Li₃H⁹⁺ as an even chain, lowest π state: a lower bound from the local energy, built term by term

An electron moves around these fixed nuclei, with positions (x, y, z) in bohr:
  1: charge 1 at (0, 0, −5.53)
  2: charge 3 at (0, 0, −2.73)
  3: charge 3 at (0, 0, 0.07)
  4: charge 3 at (0, 0, 2.87)
E is the lowest level that is odd in x. In atomic units, without the constant repulsion between the nuclei, H = −∇²/2 + V, where V is the sum over the nuclei of −(charge)/(distance from the nucleus). The lowest such state is χ = x times a positive function, as it has no nodes beyond those that its symmetry forces. Since ∇²χ = 0, ∇²(χf) = χΔf, where Δf = ∇²f + 2∇χ·∇f/χ.
A variational calculation with many Gaussians gives E ≈ −3.3343 (computed). The task is to prove a lower bound without a basis set.

Terms that are alike share a coefficient, and are written as sums:
  Σ is over all the nuclei
  Σ_A is over nucleus 1
  Σ_B is over nucleus 2
  Σ_C is over nucleus 3
  Σ_D is over nucleus 4
  Σ_K is over the pair (1, 2), 2.8 apart
  Σ_L is over the pair (2, 3), 2.8 apart
  Σ_M is over the pair (3, 4), 2.8 apart
Inside a sum, a is the electron's distance from the first nucleus and b from the second. So |∇a| = 1 and Δa = 4/a, and c = ∇a·∇b is the cosine of the angle between the directions to the two nuclei. Also r² = x² + y² + z².

The local energy of φ = χ exp(−S) is
  W = Hφ/φ = V + ΔS/2 − |∇S|²/2.
For any state ψ of this symmetry, integration by parts gives ⟨ψ|H − W|ψ⟩ = ∫|∇ψ − ψ∇φ/φ|²/2 ≥ 0, so E ≥ inf W (Barta's inequality). Here S must be finite inside the region. It may have cusps, but no kink across a surface, which would add a delta function to W. W is concave in the coefficients of S, so optimizing them is a convex problem with one constraint for each configuration, and only a few constraints are active. Adding a multiple of f to S changes W at the rate Δf/2 − ∇S·∇f. It can raise the best bound by at most its coefficient times the sum of these rates, weighted by the active constraints' Lagrange multipliers. Limits are for ε → 0⁺. Where W diverges, the constraint is that its leading coefficient is not negative, and the rates are those of that coefficient. The rates use the printed coefficients. Multipliers and optimized values are only computed. The multipliers add up to 1, apart from those where W diverges, and negligible ones are left out. “Proved” means that W ≥ the bound was verified for all configurations by interval arithmetic on boxes, with 1/r as a coordinate far away, and with each pole bounded through its coefficient. Proved bounds are rounded down, and the gaps and their percentages come from the bounds and E as printed.

Start with S = α Σ_A(a) + β Σ_B(a) + γ Σ_C(a) + δ Σ_D(a), a product of orbitals on all the nuclei. W's poles at the nuclei must not be negative, so α ≥ 1/2, β ≥ 3/2, γ ≥ 3/2 and δ ≥ 3/2. But far away all the ∇a are parallel, so |∇S|² tends to at least 25, and the best bound is only −25/2. S needs each cusp only near its own nucleus.

Each new term comes from a scan of simple ones, with additive constants sized from the variational calculation. Every candidate in turn is added, with all the coefficients roughly optimized, and one is picked by how close its bound comes to the computed E, with a penalty for a long formula. The other candidates shown are sampled afterwards, favouring those that gain, but leaving out any that beat it or nearly tie. Pairs of the candidates shown are tried too, though some may be skipped. A pair is kept only if it looks clearly better than those tried that include the term picked and have no tiny coefficient. The search also tries dropping a term that it added earlier. These tries are reported only when they are adopted.

Round 1. About 340 candidates are tried for a term ηf, including these:
  f = Σ_M(ln(0.5 + ab)), Δf = Σ_M(4a/(b(0.5 + ab)) + 4b/(a(0.5 + ab)) + 2c/(0.5 + ab) − a²/(0.5 + ab)² − b²/(0.5 + ab)² − 2abc/(0.5 + ab)²).
  f = Σ_B(ln(5 + a²)), Δf = Σ_B(10/(5 + a²) − 4a²/(5 + a²)²).
  f = ln(Σ_A(exp(−1.2a)) + Σ_B(exp(−1.2a)) + 2 Σ_C(exp(−1.2a)) + Σ_D(exp(−1.2a))).
  f = z/(0.5 + r²), Δf = 8r²z/(0.5 + r²)³ − 14z/(0.5 + r²)².
With all the coefficients optimized again:
  f | best η | bound
  Σ_M(ln(0.5 + ab)) | 2.8 | −5.44
  Σ_B(ln(5 + a²)) | no gain (meaning under about 1% of what is left to gain)
  ln(Σ_A(exp(−1.2a)) + Σ_B(exp(−1.2a)) + 2 Σ_C(exp(−1.2a)) + Σ_D(exp(−1.2a))) | −1.2 | −3.40
  z/(0.5 + r²) | no gain
Keep ln(Σ_A(exp(−1.2a)) + Σ_B(exp(−1.2a)) + 2 Σ_C(exp(−1.2a)) + Σ_D(exp(−1.2a))), so that S = α Σ_A(a) + β Σ_B(a) + γ Σ_C(a) + δ Σ_D(a) + η ln(Σ_A(exp(−1.2a)) + Σ_B(exp(−1.2a)) + 2 Σ_C(exp(−1.2a)) + Σ_D(exp(−1.2a))).
With η = −1.17, δ = 0.32, γ = 0.144, β = 0.3 and α = 0.083, E ≥ −3.405 is proved, which leaves a gap of 0.071 to the computed E.
At the optimum, the active constraints are:
  (1) (1.28, 0, −1.28), 1.9 from nuclei 2 and 3: multiplier 0.5
  (2) (1.4, 0, 1), 1.7 from nucleus 3: multiplier 0.48
  (3) (0, 0, −3.2), 0.47 from nucleus 2: multiplier 0.02
  (4) (ε, 0, 0.07), on nucleus 3: εW → 2γ − 2.32η − 3 (to three digits), multiplier 0.16

Round 2. About 330 candidates are tried for a term ζf, including these:
  f = ln(Σ_A(exp(−0.8a)) + Σ_B(exp(−0.8a)) + 5 Σ_C(exp(−0.8a)) + Σ_D(exp(−0.8a))).
  f = Σ_M(a/(a + b)), Δf = Σ_M(4/(a(a + b)) − 2(3 + c)/(a + b)² − 4a/(b(a + b)²) + 4a(1 + c)/(a + b)³).
  f = Σ_L((a − b)⁴), Δf = Σ_L(16(a − b)³/a − 16(a − b)³/b + 24(1 − c)(a − b)²).
  f = ln(Σ(exp(−0.8a))), for which, with m for the sum, ∇m = Σ((−0.8 exp(−0.8a))∇a), Δm = Σ((0.64 − 3.2/a) exp(−0.8a)) and Δf = Δm/m − |∇m|²/m².
  f = ln(Σ_A(exp(−1.2a)) + Σ_B(exp(−1.2a)) + 0.1 Σ_C(exp(−1.2a)) + Σ_D(exp(−1.2a))).
  f = Σ_K(ln(2 + ab)), Δf = Σ_K(4a/(b(2 + ab)) + 4b/(a(2 + ab)) + 2c/(2 + ab) − a²/(2 + ab)² − b²/(2 + ab)² − 2abc/(2 + ab)²).
With all the coefficients optimized again:
  f | rates at (1), (2), (3), (4) | weighted sum | best ζ | bound
  ln(Σ_A(exp(−0.8a)) + Σ_B(exp(−0.8a)) + 5 Σ_C(exp(−0.8a)) + Σ_D(exp(−0.8a))) | 0.170, 0.339, −0.928, −1.53 | −0.016 | −1.2 | −3.384
  Σ_M(a/(a + b)) | −0.023, −0.12, −0.035, 0.71 | 0.044 | 0.71 | −3.377
  Σ_L((a − b)⁴) | 0.072, 2.5, −320, −180 | −34 | −0.0011 | −3.378
  ln(Σ(exp(−0.8a))) | 0.092, 0.28, −1.5, −1.3 | −0.058 | −0.37 | −3.387
  ln(Σ_A(exp(−1.2a)) + Σ_B(exp(−1.2a)) + 0.1 Σ_C(exp(−1.2a)) + Σ_D(exp(−1.2a))) | −0.25, 0.11, −2.7, −1.4 | −0.35 | −0.060 | −3.388
  Σ_K(ln(2 + ab)) | 0.21, −0.27, 1.7, 0 | 0.0094 | 0.44 | −3.399
Keep Σ_M(a/(a + b)), so that S = α Σ_A(a) + β Σ_B(a) + γ Σ_C(a) + δ Σ_D(a) + η ln(Σ_A(exp(−1.2a)) + Σ_B(exp(−1.2a)) + 2 Σ_C(exp(−1.2a)) + Σ_D(exp(−1.2a))) + ζ Σ_M(a/(a + b)).
With ζ = 0.7, η = −1.11, δ = 0.51, γ = −0.028, β = 0.33 and α = 0.176, E ≥ −3.379 is proved, which leaves a gap of 0.045.
At the optimum, the active constraints are:
  (1) (1.4, 0, 0.6), 1.5 from nucleus 3: multiplier 0.49
  (2) (1.3, 0, −1.2), 1.8 from nucleus 3: multiplier 0.47
  (3) (0, 0, −0.08), 0.15 from nucleus 3: multiplier 0.02
  (4) (0, 0, 4.4), 1.5 from nucleus 4: multiplier 0.02
  (5) (ε, 0, 2.87), on nucleus 4: εW → 2δ − 2.24η − 0.714ζ − 3 (to three digits), multiplier 0.035

Round 3. About 330 candidates are tried for a term κf, including these:
  f = ln(Σ(exp(−1.2a))), for which, with m for the sum, ∇m = Σ((−1.2 exp(−1.2a))∇a), Δm = Σ((1.44 − 4.8/a) exp(−1.2a)) and Δf = Δm/m − |∇m|²/m².
  f = Σ_M(ab/(a + b)), Δf = Σ_M(4a/(b(a + b)) + 4b/(a(a + b)) + 2c/(a + b) − 2a(3 + c)/(a + b)² − 2b(3 + c)/(a + b)² + 4ab(1 + c)/(a + b)³).
  f = Σ_M(ab/(0.3 + a + b)), Δf = Σ_M(4a/(b(0.3 + a + b)) + 4b/(a(0.3 + a + b)) + 2c/(0.3 + a + b) − 2a(3 + c)/(0.3 + a + b)² − 2b(3 + c)/(0.3 + a + b)² + 4ab(1 + c)/(0.3 + a + b)³).
  f = ln(Σ(exp(−1.5a))), for which, with m for the sum, ∇m = Σ((−1.5 exp(−1.5a))∇a), Δm = Σ((2.25 − 6/a) exp(−1.5a)) and Δf = Δm/m − |∇m|²/m².
  f = Σ_M(ln(a + b)), Δf = Σ_M(4/(a(a + b)) + 4/(b(a + b)) − 2(1 + c)/(a + b)²).
  f = ln(Σ_A(exp(−0.8a)) + Σ_B(exp(−0.8a)) + 10 Σ_C(exp(−0.8a)) + Σ_D(exp(−0.8a))).
  f = ln(Σ_A(exp(−1.2a)) + Σ_B(exp(−1.2a)) + 30 Σ_C(exp(−1.2a)) + Σ_D(exp(−1.2a))).
The rates are left out, because not all their weighted sums are reliable.
With all the coefficients optimized again:
  f | best κ | bound
  ln(Σ(exp(−1.2a))) | no gain
  Σ_M(ab/(a + b)) | 0.011 | −3.376
  Σ_M(ab/(0.3 + a + b)) | 0.012 | −3.376
  ln(Σ(exp(−1.5a))) | 0.12 | −3.374
  Σ_M(ln(a + b)) | −0.10 | −3.376
  ln(Σ_A(exp(−0.8a)) + Σ_B(exp(−0.8a)) + 10 Σ_C(exp(−0.8a)) + Σ_D(exp(−0.8a))) | −0.91 | −3.365
  ln(Σ_A(exp(−1.2a)) + Σ_B(exp(−1.2a)) + 30 Σ_C(exp(−1.2a)) + Σ_D(exp(−1.2a))) | −0.45 | −3.364
Keep ln(Σ_A(exp(−1.2a)) + Σ_B(exp(−1.2a)) + 30 Σ_C(exp(−1.2a)) + Σ_D(exp(−1.2a))), so that S = α Σ_A(a) + β Σ_B(a) + γ Σ_C(a) + δ Σ_D(a) + η ln(Σ_A(exp(−1.2a)) + Σ_B(exp(−1.2a)) + 2 Σ_C(exp(−1.2a)) + Σ_D(exp(−1.2a))) + ζ Σ_M(a/(a + b)) + κ ln(Σ_A(exp(−1.2a)) + Σ_B(exp(−1.2a)) + 30 Σ_C(exp(−1.2a)) + Σ_D(exp(−1.2a))).
With κ = −0.45, ζ = 0.8, η = −0.894, δ = 0.53, γ = −0.347, β = 0.35 and α = 0.166, E ≥ −3.365 is proved, which leaves a gap of 0.031.
At the optimum, the active constraints are:
  (1) (1.24, 0, 0.21), 1.2 from nucleus 3: multiplier 0.49
  (2) (1.3, 0, −1.3), 1.9 from nuclei 2 and 3: multiplier 0.21
  (3) (1.4, 0, 0.8), 1.6 from nucleus 3: multiplier 0.19
  (4) (0.9, 0, −2.7), 0.90 from nucleus 2: multiplier 0.09
  (5) (0, 0, −0.11), 0.18 from nucleus 3: multiplier 0.02

Round 4. About 330 candidates are tried for a term νf, including these:
  f = ln(Σ(1/(1 + a²))), for which, with m for the sum, ∇m = Σ((−2a/(1 + a²)²)∇a), Δm = Σ(8a²/(1 + a²)³ − 10/(1 + a²)²) and Δf = Δm/m − |∇m|²/m².
  f = Σ_K((a − b)²), Δf = Σ_K(20 − 8a/b − 8b/a − 4c).
  f = ln(Σ(exp(−1.2a))).
  f = ln(Σ(1/(3 + a²))), for which, with m for the sum, ∇m = Σ((−2a/(3 + a²)²)∇a), Δm = Σ(8a²/(3 + a²)³ − 10/(3 + a²)²) and Δf = Δm/m − |∇m|²/m².
  f = Σ_D(ln(2 + a²)), Δf = Σ_D(10/(2 + a²) − 4a²/(2 + a²)²).
With all the coefficients optimized again:
  f | rates at (1), (2), (3), (4), (5) | weighted sum | best ν | bound
  ln(Σ(1/(1 + a²))) | 0.27, 0.20, 0.41, −0.39, −3.4 | 0.15 | 0.016 | −3.3618
  Σ_K((a − b)²) | 0.055, 0.36, 0.0068, 1.2, −2.2 | 0.17 | 0.043 | −3.3578
  ln(Σ(exp(−1.2a))) | 0.257, 0.257, 0.522, −0.566, −10.6 | 0.016 | no gain
  ln(Σ(1/(3 + a²))) | 0.079, 0.047, 0.18, −0.22, −1.0 | 0.043 | 0.085 | −3.3612
  Σ_D(ln(2 + a²)) | 0.016, −0.21, 0.17, −0.14, −0.48 | −0.026 | −0.20 | −3.3591
Keep Σ_K((a − b)²), so that S = α Σ_A(a) + β Σ_B(a) + γ Σ_C(a) + δ Σ_D(a) + η ln(Σ_A(exp(−1.2a)) + Σ_B(exp(−1.2a)) + 2 Σ_C(exp(−1.2a)) + Σ_D(exp(−1.2a))) + ζ Σ_M(a/(a + b)) + κ ln(Σ_A(exp(−1.2a)) + Σ_B(exp(−1.2a)) + 30 Σ_C(exp(−1.2a)) + Σ_D(exp(−1.2a))) + ν Σ_K((a − b)²).
With ν = 0.04, κ = −0.54, ζ = 0.8, η = −0.84, δ = 0.53, γ = −0.39, β = 0.547 and α = −0.036, E ≥ −3.359 is proved, which leaves a gap of 0.025.

So far, S = −0.036 Σ_A(a) + 0.547 Σ_B(a) − 0.39 Σ_C(a) + 0.53 Σ_D(a) − 0.84 ln(Σ_A(exp(−1.2a)) + Σ_B(exp(−1.2a)) + 2 Σ_C(exp(−1.2a)) + Σ_D(exp(−1.2a))) + 0.8 Σ_M(a/(a + b)) − 0.54 ln(Σ_A(exp(−1.2a)) + Σ_B(exp(−1.2a)) + 30 Σ_C(exp(−1.2a)) + Σ_D(exp(−1.2a))) + 0.04 Σ_K((a − b)²)
gives E ≥ −3.359. The gap is 0.74% of the binding energy, −E.

The search went further. Those steps are left out, as each gained little or was not proved, but they did lead to a better bound. The best one proved is E ≥ −3.353, which leaves a gap of 0.019, and comes from
  S = −0.025 Σ_A(a) + 0.555 Σ_B(a) − 0.344 Σ_C(a) + 0.567 Σ_D(a) − 1.174 ln(Σ_A(exp(−1.2a)) + Σ_B(exp(−1.2a)) + 2 Σ_C(exp(−1.2a)) + Σ_D(exp(−1.2a))) + 0.9 Σ_M(a/(a + b)) − 0.4 ln(Σ_A(exp(−1.2a)) + Σ_B(exp(−1.2a)) + 30 Σ_C(exp(−1.2a)) + Σ_D(exp(−1.2a))) + 0.04 Σ_K((a − b)²) + 0.2 ln(Σ_A(exp(−1.5a)) + 0.7 Σ_B(exp(−1.5a)) + Σ_C(exp(−1.5a)) + Σ_D(exp(−1.5a))) + 0.14z²/(2 + r²)².